The dipole moment μ_z of BS⁻ from density matrices under an energy cap

BS⁻ has a bond of 1.69 Å, with z pointing from B to S. Ĥ is the Coulomb Hamiltonian of 10 electrons (12 more are frozen) in 8 orbitals: 5σ² 6σ² 2π⁴ 7σ² of Hartree–Fock (RHF) in aug-cc-pVDZ, and the 3 virtual combinations closest to the STO-3G space. Its rounded integrals define a finite-basis problem, not the continuum one. Energies are in mEh, with totals counted from E(RHF) = −422.223 Eh. The Fock levels are 5σ −727 (76% on S), 6σ −326 (67% on S), 2π −171 (83% on S), 7σ −114 (85% on B), 3π 447 (83% on B) and 8σ 821 (58% on B). Percentages are uncertified weights of orbitals on atoms and, below, of vectors in excitations i → a of the RHF determinant (only the largest are listed).

ψ is the lowest of 328 ¹A₁ states (in C₂v), and A is the dipole moment μ_z, Σqz over all charges q, about the centre of nuclear charge (in D). Operators are projected on these states. Enclose ⟨A⟩ in ψ by semidefinite programs over the 352 elements of the one- and two-electron density matrices, given the electron number N, the spin S and an upper bound U on the energy. Bounds are rounded outwards. Widths are taken from the printed bounds; other table entries, intermediate steps and diagnostics use unrounded values.

The one-electron matrix of A has the rounded eigenvalues −4.74, −1.78 (×2), 0.16, 4.31, 6.03 (×2), 9.41, and the frozen electrons add −6.96. Filling the unrounded ones from either end with 5 pairs gives A₋ = −14.6 ≤ A ≤ A₊ = 45. Shell by shell, RHF gives −6.959 (frozen electrons) − 2×0.241 (5σ) − 2×0.654 (6σ) − 4×0.668 (2π) + 2×7.439 (7σ) ≈ 3.46. Every state has ⟨O†O⟩ ≥ 0 for O ~ aa (D), a†a† (Q) and a†a (G), and ⟨O†O + OO†⟩ ≥ 0 for aaa (T1) and a†aa (T2). For O ~ a†a that keep its spin and spatial symmetry, the eigenstate ψ also obeys 8 Brillouin equations ⟨[Ĥ, O]⟩ = 0 (B) and, being the lowest, stability, ⟨[O†, [Ĥ, O]]⟩ ≥ 0 (St). So ⟨A⟩ lies between the extremes of A over all density matrices that pass these tests and have ⟨Ĥ⟩ ≤ U; no gap is needed. With U = −54.96, from full CI, verified dual solutions give these intervals, whose widths are in units of 0.558, the distance from RHF's 3.455 to the uncertified true 4.013:
conditions | largest block | seconds | energy ≥ | ⟨A⟩ | width
D and occupations ≤ 2 | 16 | 0.45 | −3591 | [A₋, 33.7] | 87
DQ | 16 | 0.59 | −260 | [−0.2, 15.6] | 28
DQG | 24 | 1.5 | −58.9 | [3.0, 5.1] | 3.8
DQG + B | 24 | 1.3 | −58.9 | [3.67, 4.47] | 1.4
DQG + T1 + T2 | 160 | 33 | −55.15 | [3.80, 4.24] | 0.79
DQG + T1 + T2 + B | 160 | 31 | −55.15 | [3.93, 4.10] | 0.30

B removes 62% of the DQG width. It cannot raise the energy bound, since the relaxed set is closed under orbital rotations. T1 and T2 take the distance from that bound to U from 3.94 to 0.19, for which a square-root law predicts a width of 2.1×√(0.19/3.94) ≈ 0.46; it is 0.44. Keeping occupations between 0 and 2, DQG + B gives [3.5, 4.6] without D, [3.3, 5.2] without Q and [2.4, 13.5] without G.

On states of this N and S, with the squares O†O sorted by O's spin, the DQG certificates read, with rounded multipliers, A − 3.0 ⪰ 0.124(U − Ĥ) + squares, whose mean in ψ includes 61% from singlet G, 15% from triplet G and 11% from singlet Q; and 5.1 − A ⪰ 0.126(U − Ĥ) + squares, whose mean in ψ includes 69% from singlet G, 11% from triplet G and 9.7% from singlet Q. DQG's extreme one-electron density matrices (uncertified) differ most in:
element | of A | at the minimum | in ψ | at the maximum
2π–3π | 2.73 | −0.005 | 0.051 | 0.113
7σ–8σ | 2.53 | −0.066 | −0.032 | −0.0005
2π (one orbital) | −0.67 | 1.979 | 1.976 | 1.960
6σ–8σ | 1.86 | −0.009 | −0.001 | 0.005
The minimum has |⟨[Ĥ, O]⟩| = 84 for the rotation of 2π into 3π, and a violated doublet T2 condition, led by a†(3π) a(3π) a(3π). The maximum has |⟨[Ĥ, O]⟩| = 92 for the rotation of 2π into 3π, and a violated doublet T2 condition, led by a†(3π) a(3π) a(3π).

Looser caps give these intervals, beside the extremes over genuine states under the same cap:
cap U | all ¹A₁ states (uncertified) | DQG | DQG + B | DQG + B + St
none | – | [A₋, 45.0] | [−9.0, 43.6] | [−3.3, 23.7]
0 (RHF) | [0.4, 7.7] | [0.3, 8.0] | [2.3, 5.8] | [2.3, 5.8]
−51.4 (CISD) | [3.1, 5.0] | [2.7, 5.5] | [3.5, 4.7] | [3.5, 4.7]
−54.96 (full CI) | [3.987, 4.039] | [3.0, 5.1] | [3.67, 4.47] | [3.67, 4.47]

Under the RHF and CISD caps, DQG + B gives a narrower interval than perfect knowledge of which density matrices belong to states would. With no cap, B and St leave 45% of DQG's interval, and B alone 88%. The RHF value, 3.455, is first excluded by DQG + B, and DQG + T1 + T2 + B proves that correlation in this space raises ⟨A⟩ by 0.47 to 0.65 D. ⟨A⟩ is positive, as DQG is the first to prove.